Effective mass along ∇x from the ground state's density, in an orthorhombic lattice with space group Pnnn

In the infinite continuum, H = −∇² + (∇²√ρ)/√ρ has ground state √ρ, where

ρ = 1 − 0.4 C₁ + 0.4 C₂ − 0.6 C₃
C₁ = sin x sin y
C₂ = sin x sin z
C₃ = cos x cos y cos z

The coordinates are the phases of the reciprocal basis vectors, in which ∇² = ∂x² + 1.5∂y² + 2∂z². For small k along ∇x the lowest band is φ|k|². Bound φ = m/m*, which is also a mean-field condensate's superfluid fraction at this density.

Bounds are rounded outwards (lower ones down, upper ones up). Percentages come from the printed numbers.

For periodic u, the state √ρ exp(iκ(x + u)) has energy κ²J, where J = ⟨ρ|∇(x + u)|²⟩ is a mean over the cell. The best u is exact to order κ², so φ = min J. Subdividing the cell proves 0.19 ≤ ρ ≤ 1.81, so φ ≥ 0.19. By Cauchy–Schwarz, any conserved current also gives a lower bound. A uniform one gives φ ≥ 1/⟨1/ρ⟩ ≥ 0.84, and straight streamlines (Leggett) the mean of each line's harmonic mean, φ ≥ 0.85. At fixed x, ρ averages to 1, so no u(x) improves on φ ≤ 1.

Any u has a residual r = ∇·ρ∇(x + u), and correcting it would lower J by exactly ⟨r (−∇·ρ∇)⁻¹ r⟩. Replacing ρ there by its extremes puts the minimum between J − R/0.19 and J − R/1.81, where R = ⟨r (−∇²)⁻¹ r⟩. These twelve waves are needed, with −∇²f = tf:

wave | t | mean square
f₁ = cos x sin y | 2.5 | 1/4
f₂ = cos x sin z | 3 | 1/4
f₃ = sin x cos y cos z | 4.5 | 1/8
f₄ = sin 2x | 4 | 1/2
f₅ = sin 2x sin y sin z | 7.5 | 1/8
f₆ = sin 2y cos z | 8 | 1/4
f₇ = cos y sin 2z | 9.5 | 1/4
f₈ = sin 2x cos 2y | 10 | 1/4
f₉ = cos 2x sin 2y cos z | 12 | 1/8
f₁₀ = sin 2x cos 2z | 12 | 1/4
f₁₁ = cos 2x cos y sin 2z | 13.5 | 1/8
f₁₂ = sin 2x cos 2y cos 2z | 18 | 1/8

∇x·∇C₁ = f₁, ∇x·∇C₂ = f₂ and ∇x·∇C₃ = −f₃. So u = 0 has r = −0.4 f₁ + 0.4 f₂ + 0.6 f₃ and R = 0.4²×(1/4)/2.5 + 0.4²×(1/4)/3 + 0.6²×(1/8)/4.5 ≈ 0.039333, giving 0.792 ≤ φ ≤ 0.979, which gains nothing from below. Next vary u in f₁, f₂ and f₃.

−∇·(C₁∇f₁) = (1/2) f₄ − (5/4) f₈
−∇·(C₂∇f₁) = (7/4) f₅
−∇·(C₃∇f₁) = (3/4) f₆ + (5/4) f₉
−∇·(C₁∇f₂) = 2 f₅
−∇·(C₂∇f₂) = (1/2) f₄ − (3/2) f₁₀
−∇·(C₃∇f₂) = f₇ + (3/2) f₁₁
−∇·(C₁∇f₃) = (5/4) f₆ − (7/4) f₉
−∇·(C₂∇f₃) = (11/8) f₇ − (15/8) f₁₁
−∇·(C₃∇f₃) = (1/4) f₄ + (5/8) f₈ + (3/4) f₁₀ + (9/8) f₁₂

With coefficients c₁, c₂ and c₃, J = 1 + 0.2 c₁ − 0.2 c₂ − 0.15 c₃ + 0.625 c₁² + 0.75 c₂² + 0.5625 c₃². Near its minimum, u = −0.16 f₁ + 0.13 f₂ + 0.13 f₃ has J ≈ 0.9607 and
r = 0.01 f₂ + 0.015 f₃ − 0.0385 f₄ + 0.216 f₅ − 0.007 f₆ + 0.0065 f₇ + 0.12875 f₈ − 0.211 f₉ + 0.1365 f₁₀ + 0.2145 f₁₁ + 0.08775 f₁₂.
Then R ≈ 0.002726 (its largest parts being 29% from f₅, 17% from f₉ and 16% from f₁₁), so 0.946 ≤ φ ≤ 0.960. The best u has the symmetry of ∇x·∇ρ, and all such waves up to a cutoff give:

symmetrized waves in u | J ≤ | φ ≥ | φ ≤ | width/(1 − φ) | time
4 with t ≤ 4.5 | 0.961 | 0.946 | 0.960 | 33% | 9 ms
9 with t ≤ 10 | 0.9592 | 0.9507 | 0.9583 | 18% | 1 ms
20 with t ≤ 16.5 | 0.9577 | 0.9559 | 0.9575 | 3.7% | 1 ms
45 with t ≤ 27 | 0.95730 | 0.95697 | 0.95727 | 0.70% | 12 ms
100 with t ≤ 47.5 | 0.957230 | 0.957193 | 0.957226 | 0.077% | 15 ms
221 with t ≤ 81 | 0.9572207 | 0.9572192 | 0.9572206 | 0.0033% | 9 ms
487 with t ≤ 137 | 0.95722031 | 0.95722026 | 0.95722030 | 9.4×10⁻⁵% | 47 ms

So 1.04469159 ≤ m*/m ≤ 1.04469164. Second order in ρ − 1 gives 1 − 0.039333, which is provably too high, by about 8.1% of 1 − φ. Along ∇y, φ lies in [0.9582, 0.9583], so that direction is lighter. Along ∇z, φ lies in [0.9496, 0.9497], so that direction is heavier.

Changing the modulation gives:

ρ | second order | certified φ
1 − 0.2 C₁ + 0.2 C₂ − 0.3 C₃ | 0.9902 | [0.9899, 0.9900]
1 + 0.4 C₂ − 0.6 C₃ | 0.9767 | [0.9755, 0.9756]
1 − 0.4 C₁ − 0.6 C₃ | 0.9740 | [0.9728, 0.9729]
1 − 0.4 C₁ + 0.4 C₂ | 0.9707 | [0.9687, 0.9688]